Ising network of six spins with a mode that stretches three bonds

With Pauli matrices X, Y, Z, and no cut-off on the quanta, whose energy is the unit,
H = h + a†a + gV(a + a†), g = 0.6,
h = X₁ + X₂ + X₃ + X₄ + X₅ + X₆ + Z₁Z₂ + Z₁Z₆ + Z₂Z₃ + Z₂Z₅ + Z₂Z₆ + Z₃Z₄ + Z₃Z₅ + Z₃Z₆ + Z₄Z₅ + Z₄Z₆ + Z₅Z₆,
V = Z₁Z₂ + Z₃Z₆ + Z₄Z₅.
Enclose the lowest energy E.

Bounds are rounded outwards (lower ones down, upper ones up). Gaps come from the printed numbers.

h has the lowest level −7.549. With |A|² = A†A, dropping |a + gV|² leaves h − 0.36V² ≥ −9.534, where
V² = 3 + 2(Z₁Z₂Z₃Z₆ + Z₁Z₂Z₄Z₅ + Z₃Z₄Z₅Z₆).
The bound ignores the commutators
C = [h, V] = −2i(Y₁Z₂ + Z₁Y₂ + Y₃Z₆ + Z₃Y₆ + Y₄Z₅ + Z₄Y₅),
D = [V, C] = −4(X₁ + X₂ + X₃ + X₄ + X₅ + X₆),
C†C = 24 + 8(X₁X₂ + X₃X₆ + X₄X₅) + 8(Y₁Z₂Y₃Z₆ + Y₁Z₂Z₃Y₆ + Z₁Y₂Y₃Z₆ + Z₁Y₂Z₃Y₆ + Y₁Z₂Y₄Z₅ + Y₁Z₂Z₄Y₅ + Z₁Y₂Y₄Z₅ + Z₁Y₂Z₄Y₅ + Y₃Y₄Z₅Z₆ + Y₃Z₄Y₅Z₆ + Z₃Y₄Z₅Y₆ + Z₃Z₄Y₅Y₆).

Eigenstates have ⟨[H, Va]⟩ = ⟨(C − V)a − gV²⟩ = 0. Adding cg times this and its adjoint turns the square into |a + g(1 − c)V − gcC|², and leaves h − g²[(1 + c²)V² − c(1 − c)D + c²C†C]. Its lowest level, a lower bound on E for any c, is at least −9.412 at c = 0.03, −9.352 at 0.05, −9.280 at 0.1, −9.319 at 0.15 and −9.483 at 0.2 (near the best of eleven values tried, 20 ms in all). For c = 0.1 the operator is
h − 0.3636V² + 0.0324D − 0.0036C†C = −1.1772 + 0.8704(X₁ + X₂ + X₃ + X₄ + X₅ + X₆) − 0.0288(X₁X₂ + X₃X₆ + X₄X₅) + Z₁Z₂ + Z₁Z₆ + Z₂Z₃ + Z₂Z₅ + Z₂Z₆ + Z₃Z₄ + Z₃Z₅ + Z₃Z₆ + Z₄Z₅ + Z₄Z₆ + Z₅Z₆ − 0.0288(Y₁Z₂Y₃Z₆ + Y₁Z₂Z₃Y₆ + Z₁Y₂Y₃Z₆ + Z₁Y₂Z₃Y₆ + Y₁Z₂Y₄Z₅ + Y₁Z₂Z₄Y₅ + Z₁Y₂Y₄Z₅ + Z₁Y₂Z₄Y₅ + Y₃Y₄Z₅Z₆ + Y₃Z₄Y₅Z₆ + Z₃Y₄Z₅Y₆ + Z₃Z₄Y₅Y₆) − 0.7272(Z₁Z₂Z₃Z₆ + Z₁Z₂Z₄Z₅ + Z₃Z₄Z₅Z₆).

The adiabatic bound works with the coordinate q = (a + a†)/2 instead. The zero-point energy of an oscillator of frequency κ gives a†a ≥ (1 − κ²)q² − (1 − κ)/2, and what is left can be minimized at each q. The lowest level of h + 1.2qV is concave in q, so it lies above its chords, and its slope is at most 3.6 in size. At q = −2.4, −2, …, 2.4 it is at least −12.5, −11.204, −9.969, −8.839, −7.914, −7.405, −7.549, −8.26, −9.281, −10.458, −11.719, −13.029, −14.371. With κ = 0.1 the worst piece is −6.479 − 3.275q + 0.99q² − 0.45, at q ≈ 1.654, so E ≥ −9.638. A finer and wider grid gives −9.636 at κ = 0.1, and a coherent state at q = 1.6 gives E ≤ −9.158.

Ritz gives −8.135 with 1 quantum, −8.539 with 2, −8.982 with 4, −9.1866 with 8 and −9.1947664 with 16. From below, E ≥ x if every 64×64 pivot Fₙ = h + n − x − (n + 1)g²VFₙ₊₁⁻¹V is positive, where a completed square shows Fₙ ≥ n/2 for large n. With that and Ritz at 28 quanta, E is in [−9.1947666, −9.1947665] (0.2 s). Relative to the shift from h's level (≈ 1.65) the gaps are 21% (square), 5.2% (commutator) and 27% (adiabatic).

uncertified means | h | V² | D | C†C
lowest level at c = 0 | −7.09 | 6.79 | 13.19 | 28.14
at c = 0.1 | −6.80 | 7.45 | 10.39 | 29.19
Ritz state, with ⟨a†a⟩ ≈ 2.5 | −6.60 | 7.71 | 9.06 | 32.84

As g varies, with the lower bounds on the left:
g | square | commutator (c) | adiabatic (κ) | E | coherent state
0.15 | −7.646 | −7.611 (0.15) | −7.735 (0.8) | [−7.593, −7.592] | −7.573
0.3 | −7.955 | −7.825 (0.15) | −8.033 (0.5) | [−7.760, −7.759] | −7.694
0.45 | −8.547 | −8.313 (0.15) | −8.590 (0.2) | [−8.211, −8.210] | −8.143
0.6 | −9.534 | −9.280 (0.1) | −9.636 (0.1) | [−9.195, −9.194] | −9.158
0.9 | −13.003 | −12.846 (0.05) | −13.280 (0.05) | [−12.799, −12.798] | −12.786
1.2 | −18.399 | −18.301 (0.03) | −18.765 (0) | [−18.270, −18.269] | −18.260